19 strictly correlated dipoles in a super-Gaussian dot

In the continuous plane, 19 dipoles have a density ρ ∝ exp(−r³). Pairs at distance d repel with w = 1/d³. V is the least mean repulsion of any plan, a joint distribution of the 19 positions with density ρ.

Bounds on V are rounded outwards (lower ones down, upper ones up), and percentages come from the printed numbers unless stated otherwise.

A first bound uses only ∫r²ρ ≈ 19·0.659 ≈ 12.5. As Σ_{i<j} d² = 19Σ|r_i|² − |Σr_i|², the mean d² of the 171 pairs is at most (1/9)·12.5 ≈ 1.39, and since w is falling and convex in d², V is at least 171 times w at that d²: V ≥ 104.

Upper bounds. The mean number N(r) within r is 1, 2, … at r = 0.218, 0.310, 0.382, 0.444, 0.500, 0.552, 0.602, 0.650, 0.698, 0.746, 0.795, 0.845, 0.898, 0.955, 1.02, 1.09, 1.18, 1.31. Cut ρ into 1900 thin annuli of equal weight, deal them into 100 equally likely configurations, optimize each one's angles and rotate it at random. Placing dipoles at N(r) = t, 1 + t, 2 + t, … for 0 < t < 1 gives V ≤ 490.3, the zigzag t, 2 − t, 2 + t, 4 − t, 4 + t, … gives 485.5, and annealing the deal gives 481.7 (11 s).

Lower bounds. Suppose w ≥ g = u(r) + u(r′) + Σ_{l≤L} K_l(r, r′) cos lθ at all radii and mutual angles θ, where each kernel K_l is positive semidefinite. Summed over all pairs and self-pairs, its term is a sum of squared multipole moments, which average at least those of ρ (zero for l > 0). So V ≥ 18∫ρu + ½∬ρρK₀ − ½Σ∫ρK_l(r, r). A semidefinite program finds g in 20 radial splines, and interval arithmetic checks it everywhere, lowering it slightly where needed. Gaps to the best plan are relative to its repulsion:
L | unknowns | V ≥ | gap | time | g at r = r′ = 0.72
0 | 210 | 122.9 | 74% | 5 s | 0.335
1 | 420 | 245.8 | 49% | 8 s | 0.936 + 1.136 cos θ
2 | 630 | 338.1 | 30% | 11 s | 1.813 + 2.776 cos θ + 1.298 cos 2θ
3 | 840 | 402.2 | 17% | 11 s | 2.868 + 4.650 cos θ + 2.872 cos 2θ + 1.189 cos 3θ
4 | 1050 | 440.6 | 8.5% | 14 s | 4.042 + 6.763 cos θ + 4.626 cos 2θ + 2.596 cos 3θ + 1.025 cos 4θ
6 | 1470 | 473.3 | 1.7% | 26 s | 6.006 + 10.214 cos θ + 7.524 cos 2θ + 4.990 cos 3θ + 2.902 cos 4θ + 1.383 cos 5θ + 0.491 cos 6θ
8 | 1890 | 478.2 | 0.73% | 33 s | 6.849 + 11.655 cos θ + 8.813 cos 2θ + 6.060 cos 3θ + 3.782 cos 4θ + 2.105 cos 5θ + 1.000 cos 6θ + 0.364 cos 7θ + 0.075 cos 8θ
12 | 2730 | 478.3 | 0.71% | 74 s | 6.831 + 11.620 cos θ + 8.773 cos 2θ + 6.044 cos 3θ + 3.773 cos 4θ + 2.098 cos 5θ + 0.996 cos 6θ + 0.369 cos 7θ + 0.091 cos 8θ + 0.009 cos 9θ + 0.012 cos 10θ + 0.012 cos 11θ + 0.009 cos 12θ

So 478.3 ≤ V ≤ 481.7. What follows is uncertified. In the best plan, multipole fluctuations account for 4% of the unrounded gap (l = 0), 6% (l = 1), 7% (l = 2), 3% (l = 3), 6% (l = 4), 3% (l = 5) and 2% (l = 6). The rest is any other l, w − g on the plan's pairs, and discretization.

The bound's derivative approximates the Kantorovich potential v = δV/δρ; a trap −v would balance the repulsion. The last three columns are averages over the best plan, for a dipole at r and for the count within r:
r | N(r) | ρ | v − v(1.6) | outward force | distance to nearest neighbour | count's variance
0.097 | 0.20 | 6.7 | 129 | 24 | 0.40 | 0.2
0.17 | 0.61 | 6.7 | 126 | 39 | 0.41 | 0.2
0.35 | 2.53 | 6.4 | 113 | 102 | 0.40 | 0.4
0.48 | 4.64 | 6.0 | 98.2 | 141 | 0.40 | 0.5
0.58 | 6.56 | 5.5 | 83.9 | 158 | 0.42 | 0.4
0.67 | 8.41 | 5.0 | 70.0 | 160 | 0.43 | 0.2
0.77 | 10.49 | 4.2 | 54.7 | 148 | 0.46 | 0.6
0.87 | 12.48 | 3.5 | 40.9 | 123 | 0.48 | 0.3
0.98 | 14.41 | 2.6 | 28.4 | 97 | 0.52 | 0.3
1.1 | 16.12 | 1.8 | 18.1 | 72 | 0.56 | 0.1
1.4 | 18.41 | 0.43 | 4.13 | 28 | 0.73 | 0.2
1.6 | 18.86 | 0.11 | 0 | 16 | 0.87 | 0.1

How closely the rounded series for g follow w at r = r′ = 0.72:
θ | w | L = 1 | L = 2 | L = 4 | L = 12
15° | 150.598 | 2.033 | 5.619 | 16.929 | 32.178
30° | 19.316 | 1.920 | 4.866 | 11.699 | 16.242
45° | 5.976 | 1.739 | 3.776 | 5.964 | 5.858
60° | 2.679 | 1.504 | 2.552 | 2.002 | 2.508
75° | 1.484 | 1.230 | 1.407 | 0.463 | 1.483
90° | 0.947 | 0.936 | 0.515 | 0.441 | 0.923
105° | 0.671 | 0.642 | −0.030 | 0.634 | 0.669
120° | 0.516 | 0.368 | −0.224 | 0.431 | 0.515
150° | 0.372 | −0.048 | 0.058 | −0.014 | 0.367
180° | 0.335 | −0.200 | 0.335 | 0.334 | 0.333

Each program's dual is a relaxed pair distribution. In any plan 19 + 2⟨Σ_{i<j} cos lθ⟩ is a mean square, but these distributions need to keep it nonnegative only for l ≤ L:
l | L = 1 | L = 2 | L = 4 | L = 12 | plan
1 | 0.1 | 0.2 | 0.04 | 0.1 | 0.2
2 | −314 | 0.3 | 1.7 | 0.7 | 1.1
3 | 69 | −299 | 0.7 | 4 | 4
4 | 337 | 87 | 4 | 2.2 | 2.0
5 | −63 | 44 | −248 | 0.9 | 1.4
6 | −271 | 293 | 107 | 19 | 22